An SU(N) antiferromagnet on a graph of six sites and nine bonds

Each site has one of N colours A, B, …, and Pᵢⱼ swaps two sites. Enclose the lowest eigenvalue E₀ of
  (a) H = 2P₁₂ + 2P₁₃ + 3P₂₃ + 2P₂₄ + 4P₂₅ + 2P₂₆ + 2P₃₄ + 4P₃₅ + 2P₃₆, with N = 4
  (b) H = P₁₂ + P₁₃ + 2P₂₃ + P₂₄ + P₂₅ + P₂₆ + P₃₄ + P₃₅ + P₃₆, with N = 4
  (c) H = P₁₂ + P₁₃ + P₂₃ + P₂₄ + P₂₅ + P₂₆ + P₃₄ + P₃₅ + P₃₆, with N = 3
  (d) H = 3P₁₂ + 3P₁₃ + 4P₂₃ + 3P₂₄ + 3P₂₅ + 3P₂₆ + 3P₃₄ + 3P₃₅ + 3P₃₆, with N = 3

Bounds are rounded outwards (lower ones down, upper ones up). Percentages come from the rounded numbers as printed.

(a) Each swap is ±1, so E₀ ≥ −23. A group of sites is classified by Young diagrams of at most N rows, written by their row lengths. The sum of the swaps of a new site with the group equals the content of the new box, its column minus its row (Jucys and Murphy). Too few colours forbid the lowest contents. The swaps of two new sites with a group add up to their two contents minus their own swap, which must be 1 if their boxes share a row and −1 if they share a column. Split H into the left sides of
  (1/2)(P₁₂ + P₂₄ + P₂₅ + P₂₆ + P₁₃ + P₃₄ + P₃₅ + P₃₆) ≥ −2: adding 2 and 3 to {1, 4, 5, 6} gives at least 1 + 2 − 1 from (1, 1, 1, 1), 0 − 3 − 1 from (2, 1, 1), −2 − 1 − 1 from (2, 2), −2 − 3 + 1 from (3, 1), −1 + 0 − 1 from (4)
  (3/2)(P₁₂ + P₂₃ + P₂₄ + P₂₅ + P₂₆) ≥ −9/2: site 2's box has content at least 1 − N = −3
  (3/2)(P₁₃ + P₂₃ + P₃₄ + P₃₅ + P₃₆) ≥ −9/2: site 3's box has content at least −3
  2P₂₅ + 2P₃₅ ≥ −4
The shared terms add up: 2 + 1/2 + 3/2 = 4 for P₂₅, P₃₅; 1/2 + 3/2 = 2 for P₁₂, P₂₄, P₂₆, P₁₃, P₃₄, P₃₆; 3/2 + 3/2 = 3 for P₂₃. So E₀ ≥ −15.

For an upper bound, take the antisymmetric states of colours ABCD on sites 1, 2, 3 and 5; B on site 4; A on site 6. A swap is −1 within a group, and between groups its mean is the chance that the two colours agree. So ⟨H⟩ = 2·(−1) + 2·(−1) + 3·(−1) + 2·(1/4) + 4·(−1) + 2·(1/4) + 2·(1/4) + 4·(−1) + 2·(1/4) = −13.

Hence −15 ≤ E₀ ≤ −13, a gap of 11% of the trial energy's depth below the spectrum's mean (at 23/4). Numerically (uncertified) E₀ ≈ −15.0000, so the upper bound has all of the slack.

(b) Each swap is ±1, so E₀ ≥ −10. Split H into the left sides of
  P₁₂ + P₂₃ + P₂₄ + P₂₅ + P₂₆ ≥ −3: site 2's box has content at least −3
  P₁₃ + P₂₃ + P₃₄ + P₃₅ + P₃₆ ≥ −3: site 3's box has content at least −3
Here 1 + 1 = 2 for P₂₃. So E₀ ≥ −6.

For an upper bound, take the antisymmetric states of colours ABCD on sites 1, 2, 3 and 6; A on site 4; A on site 5. So ⟨H⟩ = −1 − 1 + 2·(−1) + 1/4 + 1/4 − 1 + 1/4 + 1/4 − 1 = −5.

Hence −6 ≤ E₀ ≤ −5, a gap of 13% of the trial energy's depth below the spectrum's mean (at 5/2). Numerically E₀ ≈ −6.0000, so the upper bound has all of the slack.

(c) Each swap is ±1, so E₀ ≥ −9. Split H into the left sides of
  (1/2)(P₁₂ + P₂₄ + P₂₅ + P₂₆ + P₁₃ + P₃₄ + P₃₅ + P₃₆) ≥ −2: adding 2 and 3 to {1, 4, 5, 6} gives at least 0 − 1 + 1 from (2, 1, 1), −2 − 1 − 1 from (2, 2), 0 − 2 − 1 from (3, 1), −1 + 0 − 1 from (4)
  (1/2)(P₁₂ + P₂₃ + P₂₄ + P₂₅ + P₂₆) ≥ −1: site 2's box has content at least −2
  (1/2)(P₁₃ + P₂₃ + P₃₄ + P₃₅ + P₃₆) ≥ −1: site 3's box has content at least −2
Here 1/2 + 1/2 = 1 for P₁₂, P₂₄, P₂₅, P₂₆, P₁₃, P₃₄, P₃₅, P₃₆, P₂₃. So E₀ ≥ −4.

For an upper bound, take the antisymmetric states of colours ABC on sites 1, 2 and 6; ABC on sites 3, 4 and 5. So ⟨H⟩ = −1 + 1/3 + 1/3 + 1/3 + 1/3 − 1 − 1 − 1 + 1/3 = −7/3 ≤ −2.3333.

Hence −4 ≤ E₀ ≤ −2.3333, a gap of 31% of the trial energy's depth below the spectrum's mean (at 3). Numerically E₀ ≈ −3.0000, so the lower bound has 60% of the slack.

(d) Each swap is ±1, so E₀ ≥ −28. Split H into the left sides of
  P₁₂ + P₂₄ + P₂₅ + P₂₆ + P₁₃ + P₃₄ + P₃₅ + P₃₆ ≥ −4: adding 2 and 3 to {1, 4, 5, 6} gives at least 0 − 1 + 1 from (2, 1, 1), −2 − 1 − 1 from (2, 2), 0 − 2 − 1 from (3, 1), −1 + 0 − 1 from (4)
  2(P₁₂ + P₂₃ + P₂₄ + P₂₅ + P₂₆) ≥ −4: site 2's box has content at least −2
  2(P₁₃ + P₂₃ + P₃₄ + P₃₅ + P₃₆) ≥ −4: site 3's box has content at least −2
Here 1 + 2 = 3 for P₁₂, P₂₄, P₂₅, P₂₆, P₁₃, P₃₄, P₃₅, P₃₆; 2 + 2 = 4 for P₂₃. So E₀ ≥ −12.

For an upper bound, take the antisymmetric states of colours ABC on sites 1, 2 and 4; ABC on sites 3, 5 and 6. So ⟨H⟩ = 3·(−1) + 3·(1/3) + 4·(1/3) + 3·(−1) + 3·(1/3) + 3·(1/3) + 3·(1/3) + 3·(−1) + 3·(−1) = −20/3 ≤ −6.6666.

Hence −12 ≤ E₀ ≤ −6.6666, a gap of 33% of the trial energy's depth below the spectrum's mean (at 28/3). Numerically E₀ ≈ −10.0000, so the upper bound has 63% of the slack.